Spin conditions in density-matrix bounds: CuP, (10e, 7o)

The bond length is set to 2.12 Å. H is the Coulomb Hamiltonian of 10 electrons in the 7 natural orbitals of a CASSCF/cc-pVTZ solution, averaged equally over ³A₂ and ¹A₁, with 17 inner orbitals (10 a₁, 1 a₂, 3 b₁, 3 b₂) kept full. This finite model is defined by its integrals in double precision, and its lower bounds say nothing about the continuum.

Orbitals (C2v labels; main atomic weights; outer means beyond the valence shells):
1 (a₁): σ; P 3p 67%, Cu 4s 20%
2 (b₁), 3 (b₂): Cu 3dπ
4 (a₁): Cu 3dσ
5 (b₁), 6 (b₂): P 3pπ
7 (a₁): partly outer σ

The determinant Φ with occupations |2222110⟩ and unpaired spins up lies at −1979.6807 hartree. E is H's lowest triplet eigenvalue, in millihartree (mEh) from there, and −E will be called the correlation energy. How much does each way of imposing the spin tighten the lower bound, and can the bounds order the triplet and the singlet of this H?

Energy bounds are rounded outwards (lower ones down, upper ones up). The gaps and percentages that follow come from the printed numbers, and are rounded up where marked ≤.

⟨H⟩ is linear in the one- and two-electron density matrices (the moments), so its minimum under conditions that every state obeys is a lower bound, here certified in interval arithmetic. The minimizing moments are called the optimum. With annihilators a, occupations n = a†a and their total N, ⟨B†B⟩ ≥ 0 for any linear combination B of monomials aa (D), a†a† (Q) or a†a (G). For aaa (T1) or a†aa (T2), the three-electron terms cancel in ⟨B†B + BB†⟩ ≥ 0. T2′ is ⟨B†B + CC†⟩ ≥ 0, where C is of type a†aa and B adds single annihilators to it.

Full CI (56 ³A₂ functions) gives a state Ψ with the leading weights |2222110⟩ 0.987, |2220112⟩ 0.0074, |2121211⟩ 0.0018, |2211121⟩ 0.0018, |0222112⟩ 0.00093 and occupations 1.998, 1.998, 1.998, 1.981, 1.002, 1.002, 0.021. Ψ proves E ≤ −22.853 and is numerically exact, so a lower bound's gap to that is its own slack. The lowest singlet (¹A₁, led by |2222200⟩ 0.493, |2222020⟩ 0.493) is at most 15.228 and the lowest quintet (⁵A₂, led by |2221111⟩ 0.870, |1222111⟩ 0.107) is at most 613.4.

With only ⟨X(N − 10)⟩ = 0, for X = 1 or a†a, every spin is admitted. ⟨X(S_z − 1)⟩ = 0 admits every S ≥ 1. ⟨S²⟩ = 2 on spin-averaged moments admits mixtures, such as 2/3 singlet and 1/3 quintet (2/3×0 + 1/3×6 = 2). Those trial states give 2/3×15.228 + 1/3×613.4 ≈ 214.6, which is above E, so this mixture does no harm. One can also fix ⟨S²⟩ together with any S_z of the triplet. In the top component, S_z = 1, which is Ψ's and has 6 ↑ and 4 ↓ electrons, ⟨S₋S₊⟩ = 2 − 1×2 = 0, so ⟨XS₊⟩ = 0 as well.

Lower bounds on E, with gaps over the correlation energy:
imposed | moments | DQG | DQG+T1 | DQG+T1+T2′ | seconds | ⟨S²⟩ at DQG
no spin | 209 | −24.639 (7.8%) | −23.733 (3.9%) | −22.872 (0.083%) | 0.1/0.2/0.9 | 1.99
S², averaged | 209 | −24.537 (7.4%) | −23.717 (3.8%) | −22.870 (0.074%) | 0.1/0.2/0.9 | 2.00
S_z = 1 alone | 503 | −23.234 (1.7%) | −23.015 (0.71%) | −22.855 (≤ 0.0088%) | 0.3/0.6/4.0 | 2.00
S², S_z = 0 | 503 | −24.367 (6.6%) | −23.579 (3.2%) | −22.866 (0.057%) | 0.3/0.6/3.7 | 2.00
S², S_z = 1, S₊ | 503 | −23.227 (1.6%) | −23.012 (0.70%) | −22.855 (≤ 0.0088%) | 0.3/0.6/3.8 | 2.00

The top component closes 78% of the averaged DQG gap.

Even in the top component, the DQG optimum violates T1, for example on orbitals 1 [σ], 4 [Cu 3dσ] and 7 [partly outer σ]. Take B₁ = a₄↓a₁↓a₁↑ and B₂ = a₇↓a₇↑a₄↓ (braces are anticommutators).
rounded mean of | Ψ | DQG
{B₁†, B₁} = n₁↑n₁↓n₄↓ + (1−n₁↑)(1−n₁↓)(1−n₄↓) = 1 − n₁↑ − n₁↓ − n₄↓ + n₁↑n₁↓ + n₁↑n₄↓ + n₁↓n₄↓ | 0.9893 | 0.9893
{B₂†, B₂} = n₄↓n₇↑n₇↓ + (1−n₄↓)(1−n₇↑)(1−n₇↓) | 0.0010 | 0.0009
{B₁†, B₂} = [n₄↓ + (1−n₄↓)]a†₁↑a†₁↓a₇↓a₇↑ = a†₁↑a†₁↓a₇↓a₇↑ | −0.0303 | −0.0359
In the last column the cross term's size exceeds the Cauchy–Schwarz limit √(0.9893×0.0009) = 0.0298. For B = B₁ + 21B₂, ⟨B†B + BB†⟩ = 0.9893 + 441×0.0009 − 42×0.0359 = −0.1216, against 0.1577 in Ψ. Alone, this 2×2 block gives E ≥ −23.189, closing 10% of the gap.

There too, the DQG optimum violates T2, for example on orbitals 1 [σ], 4 [Cu 3dσ] and 7 [partly outer σ]. Take B₁ = a†₇↑a₄↓a₁↓ and B₂ = a†₁↑a₇↓a₄↓.
rounded mean of | Ψ | DQG
{B₁†, B₁} = n₁↓n₄↓(1−n₇↑) + (1−n₁↓)(1−n₄↓)n₇↑ = n₇↑ + n₁↓n₄↓ − n₁↓n₇↑ − n₄↓n₇↑ | 0.9873 | 0.9873
{B₂†, B₂} = (1−n₁↑)n₄↓n₇↓ + n₁↑(1−n₄↓)(1−n₇↓) | 0.0010 | 0.0009
{B₁†, B₂} = [n₄↓ + (1−n₄↓)]a†₁↑a†₁↓a₇↓a₇↑ = a†₁↑a†₁↓a₇↓a₇↑ | −0.0303 | −0.0359
In the last column the cross term's size exceeds the Cauchy–Schwarz limit √(0.9873×0.0009) = 0.0298. For B = B₁ + 21B₂, ⟨B†B + BB†⟩ = 0.9873 + 441×0.0009 − 42×0.0359 = −0.1236, against 0.1557 in Ψ. Alone, this 2×2 block gives E ≥ −23.187, closing 11% of the gap.

With averaged moments, the DQG optimum violates T1, for example on orbitals 1 [σ], 4 [Cu 3dσ] and 7 [partly outer σ]. Take B₁ = a₇↑a₁↓a₁↑ and B₂ = a₇↑a₄↓a₄↑.
rounded mean of | averaged Ψ | DQG
{B₁†, B₁} = n₁↑n₁↓n₇↑ + (1−n₁↑)(1−n₁↓)(1−n₇↑) = 1 − n₁↑ − n₁↓ − n₇↑ + n₁↑n₁↓ + n₁↑n₇↑ + n₁↓n₇↑ | 0.0096 | 0.0082
{B₂†, B₂} = n₄↑n₄↓n₇↑ + (1−n₄↑)(1−n₄↓)(1−n₇↑) | 0.0011 | −0.0002
{B₁†, B₂} = [n₇↑ + (1−n₇↑)]a†₁↑a†₁↓a₄↓a₄↑ = a†₁↑a†₁↓a₄↓a₄↑ | 0.0026 | 0.0040
The last column's −0.0002 for B₂ is already impossible, and the cross term makes it worse. For B = B₁ − 2B₂, ⟨B†B + BB†⟩ = 0.0082 − 4×0.0002 − 4×0.0040 = −0.0086, against 0.0036 in the averaged Ψ.

The singlet is bounded with averaged moments and ⟨S²⟩ = 0. With the top component's bounds and the two trial energies, that encloses its height above the triplet.
conditions | singlet ≥ | at least | at most
DQG | 14.058 | 14.058 − (−22.853) = 36.911 | 15.228 − (−23.227) = 38.455
DQG+T1 | 14.580 | 14.580 − (−22.853) = 37.433 | 15.228 − (−23.012) = 38.240
DQG+T1+T2′ | 15.217 | 15.217 − (−22.853) = 38.070 | 15.228 − (−22.855) = 38.083
DQG proves that the triplet is the lower of the two in these orbitals, and the last rung pins the splitting to a width of 0.013, or 0.034% of the trial energies' difference.